Three-photon Rabi model with a Stark term and a Kerr term: which of two sectors lies lower

A doublet (σz = ±1, σ₊ = σ₋† = |↑⟩⟨↓|) couples to an untruncated oscillator a. In units of a's quantum,
H = a†a + 1.5σz + 0.25σz a†a + 0.05a†²a² + 0.2(a³ + a†³)(σ₊ + σ₋).
E₁ is the lowest energy among the states that H connects to |0,↓⟩ (no quanta), and E₂ the same for |1,↓⟩. Enclose E₂ − E₁.

Bounds are rounded outwards (lower ones down, upper ones up), and pivots are rounded down. Gaps come from the printed numbers.

First sector. a³σ₊ annihilates |0,↓⟩, and a†³σ₊ and a†³σ₋ alternately generate |0,↓⟩, |3,↑⟩, |6,↓⟩, |9,↑⟩, |12,↓⟩, …. In this chain d(n) = ⟨n|H|n⟩ and β(n) = ⟨n−1|H|n⟩², counting sites from 0.
|6j,↓⟩: d(2j) = 6j − 1.5 − 0.25(6j) + 0.05(6j)(6j−1) = 1.8j² + 4.2j − 1.5, β(2j) = 0.04(6j)(6j−1)(6j−2).
|6j+3,↑⟩: d(2j+1) = (6j+3) + 1.5 + 0.25(6j+3) + 0.05(6j+3)(6j+2) = 1.8j² + 9j + 5.55, β(2j+1) = 0.04(6j+3)(6j+2)(6j+1).
Thus d = −1.5, 5.55, 4.5, 16.35, 14.1, 30.75, 27.3, 48.75, … and β = 0, 0.24, 4.8, 20.16, 52.8, 109.2, 195.84, 319.2, ….

Second sector. a³σ₊ annihilates |1,↓⟩, and a†³σ₊ and a†³σ₋ alternately generate |1,↓⟩, |4,↑⟩, |7,↓⟩, |10,↑⟩, |13,↓⟩, ….
|6j+1,↓⟩: d(2j) = (6j+1) − 1.5 − 0.25(6j+1) + 0.05(6j+1)(6j) = 1.8j² + 4.8j − 0.75, β(2j) = 0.04(6j+1)(6j)(6j−1).
|6j+4,↑⟩: d(2j+1) = (6j+4) + 1.5 + 0.25(6j+4) + 0.05(6j+4)(6j+3) = 1.8j² + 9.6j + 7.1, β(2j+1) = 0.04(6j+4)(6j+3)(6j+2).
Thus d = −0.75, 7.1, 5.85, 18.5, 16.05, 33.5, 29.85, 52.1, … and β = 0, 0.96, 8.4, 28.8, 68.64, 134.4, 232.56, 369.6, ….

In the first sector, ψ = (100, −8, 4, −1, 1) has Σψ² = 10082 and Σdψ² = −15000 + 355.2 + 72 + 16.35 + 14.1 = −14542.35, and the links subtract 2(800√0.24 + 32√4.8 + 4√20.16 + 1√52.8) ≥ 974, so ⟨H⟩ ≤ (−14542.35 − 974)/10082 ≤ −1.539. For any weight q > 0, a link can lower the energy by at most qψ(n)² + (β/q)ψ(n−1)², by a completed square. So H ≥ diag R, with R(n) = d(n) − q(n) − β(n+1)/q(n+1) and q(0) = 0. In the second sector, q(2j) = 0.04(6j+1)(6j) and q(2j+1) = 0.05(6j+4)(6j+3) give
R(2j) = 1.8j² + 4.8j − 0.75 − 0.04(6j+1)(6j) − 0.8(6j+2) = 0.36j² − 0.24j − 2.35,
R(2j+1) = 1.8j² + 9.6j + 7.1 − 0.05(6j+4)(6j+3) − (6j+5) = 1.5j + 1.5.
Beyond site 5, R(n) ≥ R(6) = 0.17 ≥ x = −0.909, so there the pivots of H − x, eliminated inwards by p(n) = d(n) − x − β(n+1)/p(n+1), are at least q(n). From q(6) = 13.68, rounding down:
p(5): 34.409 − 232.56/13.68 → 17.409
p(4): 16.959 − 134.4/17.409 → 9.238
p(3): 19.409 − 68.64/9.238 → 11.978
p(2): 6.759 − 28.8/11.978 → 4.354
p(1): 8.009 − 8.4/4.354 → 6.079
p(0): 0.159 − 0.96/6.079 → 0.001
All are positive, so E₂ ≥ −0.909 > −1.539 ≥ E₁.

Conversely, for E₂, ψ = (100, −16, 10, −4, 2, −1) has Σψ² = 10377 and Σdψ² = −7500 + 1817.6 + 585 + 296 + 64.2 + 33.5 = −4703.7, and the links subtract 2(1600√0.96 + 160√8.4 + 40√28.8 + 8√68.64 + 2√134.4) ≥ 4671, so ⟨H⟩ ≤ (−4703.7 − 4671)/10377 ≤ −0.903. For E₁, q(2j) = 0.04(6j)(6j−1) and q(2j+1) = 0.05(6j+3)(6j+2) give
R(2j) = 1.8j² + 4.2j − 1.5 − 0.04(6j)(6j−1) − 0.8(6j+1) = 0.36j² − 0.36j − 2.3,
R(2j+1) = 1.8j² + 9j + 5.55 − 0.05(6j+3)(6j+2) − (6j+4) = 1.5j + 1.25.
Beyond site 4, R(n) ≥ R(6) = −0.14 ≥ x = −1.544, and from q(5) = 10.5:
p(4): 15.644 − 109.2/10.5 → 5.244
p(3): 17.894 − 52.8/5.244 → 7.825
p(2): 6.044 − 20.16/7.825 → 3.467
p(1): 7.094 − 4.8/3.467 → 5.709
p(0): 0.044 − 0.24/5.709 → 0.001
Hence 0.63 ≤ E₂ − E₁ ≤ −0.903 + 1.544 = 0.641.

With more digits, and the two gaps' sum relative to the splitting of about 0.634:
last site kept | E₁ | E₂ | both gaps/splitting | decided | time
1 | [−2.30, −1.53] | [−2.23, −0.87] | 3.4 | no | 8 ms
3 | [−1.580, −1.539] | [−1.39, −0.89] | 0.85 | yes | 7 ms
5 | [−1.54008, −1.53976] | [−0.9080, −0.9042] | 0.0065 | yes | 8 ms
7 | [−1.539892, −1.539845] | [−0.90588, −0.90524] | 0.0011 | yes | 9 ms
10 | [−1.5398675, −1.5398649] | [−0.905555, −0.905516] | 6.6e-5 | yes | 9 ms
So 0.634309 ≤ E₂ − E₁ ≤ 0.634352 from the last row, against 0.75 without the coupling. The last row's upper states have ⟨a†a⟩ ≈ 0.0323 and ⟨σz⟩ ≈ −0.986, against ⟨a†a⟩ ≈ 1.16 and ⟨σz⟩ ≈ −0.948 (uncertified).

With the couplings scaled by λ:
λ | E₂ − E₁
0.25 | [0.744, 0.745]
0.5 | [0.726, 0.727]
0.75 | [0.694, 0.695]
1 | [0.634, 0.635]
1.25 | [0.0000000323, 0.0000000341]
1.5 | [−0.0000000006, 0.0000000006]
2 | [−0.0000000009, 0.0000000009]